Ising triangular-lattice fragment of four spins with a mode that stretches two bonds

With Pauli matrices X, Y, Z, and no cut-off on the quanta, whose energy is the unit,
H = h + a†a + gV(a + a†), g = 0.5,
h = 0.25(X₁ + X₂ + X₃ + X₄) + 0.5(Z₁Z₂ + Z₁Z₃ + Z₂Z₃ + Z₂Z₄ + Z₃Z₄),
V = Z₁Z₂ + Z₃Z₄.
Enclose the lowest energy E.

Bounds are rounded outwards (lower ones down, upper ones up). Gaps come from the printed numbers.

h has the lowest level −1.725. With |A|² = A†A, dropping |a + gV|² leaves h − 0.25V² ≥ −2.624, where
V² = 2 + 2Z₁Z₂Z₃Z₄.
The bound ignores the commutators
C = [h, V] = −0.5i(Y₁Z₂ + Z₁Y₂ + Y₃Z₄ + Z₃Y₄),
D = [V, C] = −X₁ − X₂ − X₃ − X₄,
C†C = 1 + 0.5(X₁X₂ + X₃X₄) + 0.5(Y₁Z₂Y₃Z₄ + Y₁Z₂Z₃Y₄ + Z₁Y₂Y₃Z₄ + Z₁Y₂Z₃Y₄).

Eigenstates have ⟨[H, Va]⟩ = ⟨(C − V)a − gV²⟩ = 0. Adding cg times this and its adjoint turns the square into |a + g(1 − c)V − gcC|², and leaves h − g²[(1 + c²)V² − c(1 − c)D + c²C†C]. Its lowest level, a lower bound on E for any c, is at least −2.617 at c = 0.03, −2.614 at 0.05, −2.612 at 0.1, −2.619 at 0.15 and −2.633 at 0.2 (near the best of eleven values tried, 10 ms in all). For c = 0.1 the operator is
h − 0.2525V² + 0.0225D − 0.0025C†C = −0.5075 + 0.2275(X₁ + X₂ + X₃ + X₄) − 0.00125(X₁X₂ + X₃X₄) + 0.5(Z₁Z₂ + Z₁Z₃ + Z₂Z₃ + Z₂Z₄ + Z₃Z₄) − 0.00125(Y₁Z₂Y₃Z₄ + Y₁Z₂Z₃Y₄ + Z₁Y₂Y₃Z₄ + Z₁Y₂Z₃Y₄) − 0.505Z₁Z₂Z₃Z₄.

The adiabatic bound works with the coordinate q = (a + a†)/2 instead. The zero-point energy of an oscillator of frequency κ gives a†a ≥ (1 − κ²)q² − (1 − κ)/2, and what is left can be minimized at each q. The lowest level of h + qV is concave in q, so it lies above its chords, and its slope is at most 2 in size. At q = −1.2, −1, …, 1.2 it is at least −2.993, −2.61, −2.235, −1.878, −1.573, −1.488, −1.725, −2.062, −2.428, −2.806, −3.19, −3.579, −3.97. With κ = 0.25 the worst piece is −1.624 − 1.955q + 0.9375q² − 0.375, at q ≈ 1.043, so E ≥ −3.019. A finer and wider grid gives −3.018 at κ = 0.25, and a coherent state at q = 0.95 gives E ≤ −2.578.

Ritz gives −2.246 with 1 quantum, −2.463 with 2, −2.5772 with 4 and −2.5869336 with 8. From below, E ≥ x if every 16×16 pivot Fₙ = h + n − x − (n + 1)g²VFₙ₊₁⁻¹V is positive, where a completed square shows Fₙ ≥ n/2 for large n. With that and Ritz at 18 quanta, E is in [−2.5869399, −2.5869398] (50 ms). Relative to the shift from h's level (≈ 0.862) the gaps are 4.3% (square), 2.9% (commutator) and 50% (adiabatic).

uncertified means | h | V² | D | C†C
lowest level at c = 0 | −1.68 | 3.77 | 1.14 | 1.09
at c = 0.1 | −1.67 | 3.81 | 0.99 | 1.08
Ritz state, with ⟨a†a⟩ ≈ 0.93 | −1.64 | 3.87 | 0.76 | 1.17

As g varies, with the lower bounds on the left:
g | square | commutator (c) | adiabatic (κ) | E | coherent state
0.125 | −1.778 | −1.775 (0.15) | −1.944 (0.8) | [−1.771, −1.770] | −1.764
0.25 | −1.939 | −1.932 (0.15) | −2.219 (0.55) | [−1.917, −1.916] | −1.903
0.375 | −2.218 | −2.208 (0.1) | −2.569 (0.35) | [−2.185, −2.184] | −2.172
0.5 | −2.624 | −2.612 (0.1) | −3.018 (0.25) | [−2.587, −2.586] | −2.578
0.75 | −3.828 | −3.818 (0.05) | −4.267 (0.1) | [−3.797, −3.796] | −3.793
1 | −5.551 | −5.543 (0.03) | −6.013 (0.05) | [−5.529, −5.528] | −5.527